The saturation field of the spin-(½, 1) Heisenberg two-leg ladder

Each cell n ∈ ℤ has spins aₙ and bₙ of lengths ½ and 1 (ħ = 1), and

H = H₀ − h Sᶻ_total, with H₀ = Σₙ [aₙ·aₙ₊₁ + bₙ·bₙ₊₁ − 0.5 aₙ·bₙ].

Bracket h_sat, the least h at which the polarized state is a ground state.

Bounds are rounded outwards (lower ones down, upper ones up), but values after ≈ are rounded to the nearest.

The polarized state has ⟨H₀⟩ = 1/4 + 1 − 0.5 × 1/2 = 1 per cell. A magnon (one spin lowered by a step) of momentum k costs an eigenvalue of h + T, where the Hermitian matrix T has

T_aa = −0.5 + cos k, T_bb = −1.75 + 2 cos k, T_ab = −0.25√2.

With u = cos k, det(h + T) = h² + 3uh − 2.25h + 2u² − 2.75u + 0.75. This is h(h + 0.75) at k = 0 and h² − 5.25h + 5.5 at k = π. Over all k, the largest root in h occurs at k = π. Below it a magnon lowers the energy, so h_sat ≥ h₁ = (21 + √89)/8 ≈ 3.804248.

For each spin let ν = s − Sᶻ and β = S⁺/√(2s). Then, summing the quadratic form over sites, H = const + β†(h + T)β + V, with

V = Σₙ [ν(aₙ)ν(aₙ₊₁) + ν(bₙ)ν(bₙ₊₁) − 0.5 ν(aₙ)ν(bₙ) + (h − 1.75) ν(bₙ)(ν(bₙ) − 1)/2].

Magnons attract through ν(aₙ)ν(bₙ), so h₁ might not suffice.

From above, H is the sum of the translates of

K = a₁·a₂ + b₁·b₂ − (1/4) (a₁·b₁ + a₂·b₂) − h[(1/2) (aᶻ₁ + aᶻ₂ + bᶻ₁ + bᶻ₂)],

whose polarized state lies below all its states with 1, 2, 3 and 4 magnons beyond h ≈ 3.80425, 2.962, 2.536 and 1.481 respectively (no larger number needs more than the highest of these), so h_sat ≤ 3.80425.

So 3.80424 ≤ h_sat ≤ 3.80425, which is within 0.00001 of h₁.

With coupling g on aₙ·bₙ, the cluster b₁…a₄ confirms each h₁ as h_sat to 0.00001:

g | h₁ | reached at
−0.25 | (45 + 3√33)/16 ≈ 3.8896 | k = π
−0.75 | (39 + √433)/16 ≈ 3.7380 | k = π
−1 | (9 + √33)/4 ≈ 3.6861 | k = π
−1.5 | (15 + √193)/8 ≈ 3.6116 | k = π
−2 | (3 + √17)/2 ≈ 3.5616 | k = π